The Cl–Cl midpoint density in dichlorine from density matrices under an energy cap

Dichlorine, Cl₂, has a bond of 2.01 Å along z. Ĥ is the Coulomb Hamiltonian of 10 electrons (24 more are frozen) in 8 orbitals: 5σg² 2πu⁴ 2πg⁴ of Hartree–Fock (RHF) in cc-pVTZ, and the span of their 3 most occupied MP2 natural virtuals. Its rounded integrals define a finite-basis problem, not the continuum one. Energies are in mEh, with totals counted from E(RHF) = −918.998 Eh. The Fock levels are 5σg −593, 2πu −566, 2πg −445, 5σu 112 and 3πu 551. Percentages are uncertified weights of vectors in excitations i → a of the RHF determinant (only the largest are listed).

ψ is the lowest of 178 ¹Ag states (in D₂h), and A is the Cl–Cl midpoint density, the density of all electrons halfway between those nuclei (in a₀⁻³). Operators are projected on these states. Enclose ⟨A⟩ in ψ by semidefinite programs over the 196 elements of the one- and two-electron density matrices, given the electron number N, the spin S and an upper bound U on the energy. Bounds are rounded outwards. Widths are taken from the printed bounds; other table entries, intermediate steps and diagnostics use unrounded values.

The one-electron matrix of A has the rounded eigenvalues 0 (×7), 0.04756, and the frozen electrons add 0.06886. Filling the unrounded ones from either end with 5 pairs gives A₋ = 0.0688 ≤ A ≤ A₊ = 0.164. Every state has ⟨O†O⟩ ≥ 0 for O ~ aa (D), a†a† (Q) and a†a (G), and ⟨O†O + OO†⟩ ≥ 0 for aaa (T1) and a†aa (T2). For O ~ a†a that keep its spin and spatial symmetry, the eigenstate ψ also obeys 2 Brillouin equations ⟨[Ĥ, O]⟩ = 0 (B) and, being the lowest, stability, ⟨[O†, [Ĥ, O]]⟩ ≥ 0 (St). So ⟨A⟩ lies between the extremes of A over all density matrices that pass these tests and have ⟨Ĥ⟩ ≤ U; no gap is needed. With U = −51.73, from full CI, verified dual solutions give these intervals, whose widths are in units of 0.00211, the distance from RHF's 0.16398 to the uncertified true 0.16187:
conditions | largest block | seconds | energy ≥ | ⟨A⟩ | width
D and occupations ≤ 2 | 10 | 0.19 | −4834 | [0.0688, 0.1640] | 45
DQ | 10 | 0.28 | −245 | [0.1292, 0.1640] | 16
DQG | 12 | 0.66 | −59.1 | [0.1589, 0.1634] | 2.1
DQG + B | 12 | 0.63 | −59.1 | [0.1589, 0.1634] | 2.1
DQG + T1 + T2 | 74 | 9.3 | −51.93 | [0.16149, 0.16220] | 0.34
DQG + T1 + T2 + B | 74 | 9.7 | −51.93 | [0.16149, 0.16220] | 0.34

B removes under 3% of the DQG width. It cannot raise the energy bound, since the relaxed set is closed under orbital rotations. T1 and T2 take the distance from that bound to U from 7.37 to 0.2, for which a square-root law predicts a width of 0.0045×√(0.2/7.37) ≈ 0.00074; it is 0.00071. Keeping occupations between 0 and 2, DQG + B gives [0.1580, 0.1635] without D, [0.1570, 0.1639] without Q and [0.1292, 0.1640] without G.

On states of this N and S, with the squares O†O sorted by O's spin, the DQG certificates read, with rounded multipliers, A − 0.1589 ⪰ 0.000247(U − Ĥ) + squares, whose mean in ψ includes 57% from singlet G, 16% from singlet Q and 13% from triplet G; and 0.1634 − A ⪰ 6.85×10⁻⁵(U − Ĥ) + squares, whose mean in ψ includes 38% from singlet G, 28% from singlet Q and 21% from triplet Q. DQG's extreme one-electron density matrices (uncertified) differ most in:
element | of A | at the minimum | in ψ | at the maximum
5σg | 0.04756 | 1.893 | 1.956 | 1.987
5σu | 0 | 0.115 | 0.046 | 0.027
3πu (one orbital) | 0 | 0.021 | 0.015 | 0.013
2πg (one orbital) | 0 | 1.983 | 1.988 | 1.987
The minimum has a violated doublet T2 condition, led by a†(5σg) a(5σu) a(5σg). The maximum has a violated doublet T2 condition, led by a†(5σg) a(2πu) a(5σu).

Looser caps give these intervals, beside the extremes over genuine states under the same cap:
cap U | all ¹Ag states (uncertified) | DQG | DQG + B | DQG + B + St
none | – | [0.0688, 0.1640] | [0.0688, 0.1640] | [0.0688, 0.1640]
0 (RHF) | [0.1511, 0.1640] | [0.1498, 0.1640] | [0.1498, 0.1640] | [0.1498, 0.1640]
−50.0 (CISD) | [0.1606, 0.1628] | [0.1584, 0.1635] | [0.1584, 0.1635] | [0.1584, 0.1635]
−51.73 (full CI) | [0.16180, 0.16194] | [0.1589, 0.1634] | [0.1589, 0.1634] | [0.1589, 0.1634]

The RHF value, 0.163982, is first excluded by DQG, and DQG + T1 + T2 proves that correlation in this space lowers ⟨A⟩ by 0.00178 to 0.00250 a₀⁻³.